The ground-state spin of spins 1 on an octagonal antiprism

All 16 sites have spin s = 1. H = Σ J Sᵢ·Sⱼ over 32 bonds:
J = 1 on 1–2, 1–8, 2–3, 3–4, 4–5, 5–6, 6–7, 7–8, 9–10, 9–16, 10–11, 11–12, 12–13, 13–14, 14–15, 15–16
J = −1 on 1–9, 1–10, 2–10, 2–11, 3–11, 3–12, 4–12, 4–13, 5–13, 5–14, 6–14, 6–15, 7–15, 7–16, 8–9, 8–16
Without diagonalizing, which total spin from 0 to 16 has the least energy E(S)? M is the total Sᶻ.

Bounds are rounded outwards (lower ones down, upper ones up). Differences and the percentage come from the printed bounds.

Lieb–Mattis fails on the loop 1–2–10–1, with its 1 antiferromagnetic bond. A best collinear state turns 2, 4, 6, 8, 9, 11, 13, 15 down and frustrates 1–9, 2–10, 3–11, 4–12, 5–13, 6–14, 7–15, 8–16, for an energy −32 + 2×8 = −16 and |M| = 0. A matrix-product state certifies E(0) ≤ −23.445. Any sector with a lower bound above that is out.

Split H − 4M into solvable pieces and their symmetry images, whose minima add up to a lower bound. S(A) sums the spins on the sites A, and a ⊗ b → c gives the sizes of two spins and of their sum. M′ is a piece's own M:
  S₁·S₂ − 2M′ is least at 1 ⊗ 1 → 1: −1 − 2×1 = −3 [16 images]
  −S₁·S₉ is least at 1 ⊗ 1 → 2: −1 [16 images]
The pieces' fields total 2×2 = 4 on every site. The sum is −16×3 − 16×1 = −64, so at M = S, E(S) ≥ −64 + 4S. That reaches −23.445 at S ≈ 10.14, and excludes S ≥ 11.

A moment bound minimizes ⟨H⟩ requiring only ⟨O†O⟩ ≥ 0 for spin polynomials O of a given degree (at degree 3, scalars and vectors on connected sites), and that S² acts as S(S+1) in the moments used. Optimality adds two facts about a sector's lowest state: ⟨[H, Sᵢ·Sⱼ×Sₖ]⟩ = 0, and ⟨[O, [H, O]]⟩ ≥ 0 for O = Σ c Sᵢ·Sⱼ. Certified bounds on E(S) (costs are for S = 0), with a dash where one wasn't run:
S | multiplets | degree 1 (8 moments, <0.1 s) ≥ | degree 2 (284, 0.3 s) ≥ | + optimality (284, 0.6 s) ≥ | + degree 3 (1324, 4 s) ≥ | trial ≤
0 | 227,475 | −34.874 | −24.297 | −24.089 | −23.692 | −23.445
1 | 625,992 | −34.738 | −24.169 | −23.944 | −23.520 | −22.849
2 | 877,320 | −34.465 | −23.873 | −23.616 | −23.129 | –
3 | 945,504 | −34.056 | −23.396 | – | – | –
4 | 854,880 | −33.512 | −22.721 | – | – | –
5 | 669,240 | −32.830 | −21.840 | – | – | –
6 | 459,576 | −32.013 | −20.756 | – | – | –
7 | 278,070 | −31.060 | −19.476 | – | – | –
8 | 148,122 | −29.970 | −18.005 | – | – | –
9 | 69,120 | −28.744 | −16.351 | – | – | –
10 | 28,000 | −27.381 | −14.516 | – | – | –
The spins not listed are already excluded.

Degree 1 removes none; degree 2 removes S = 3 to 10; optimality removes none; degree 3 removes S = 2. E(0) is enclosed to 0.247 (1.1% of 23.445). The bounds don't decide between S = 0 and 1. The trial energy for S = 1 is 0.596 above that for 0, and E(1) is enclosed to 0.671.

Uncertified, symmetrized ⟨Sᵢ·Sⱼ⟩ at S = 0 in the last relaxation (trial state in brackets), for one bond of each symmetry class: −1.35 (−1.36) on 1–2, 0.13 (0.10) on 1–9.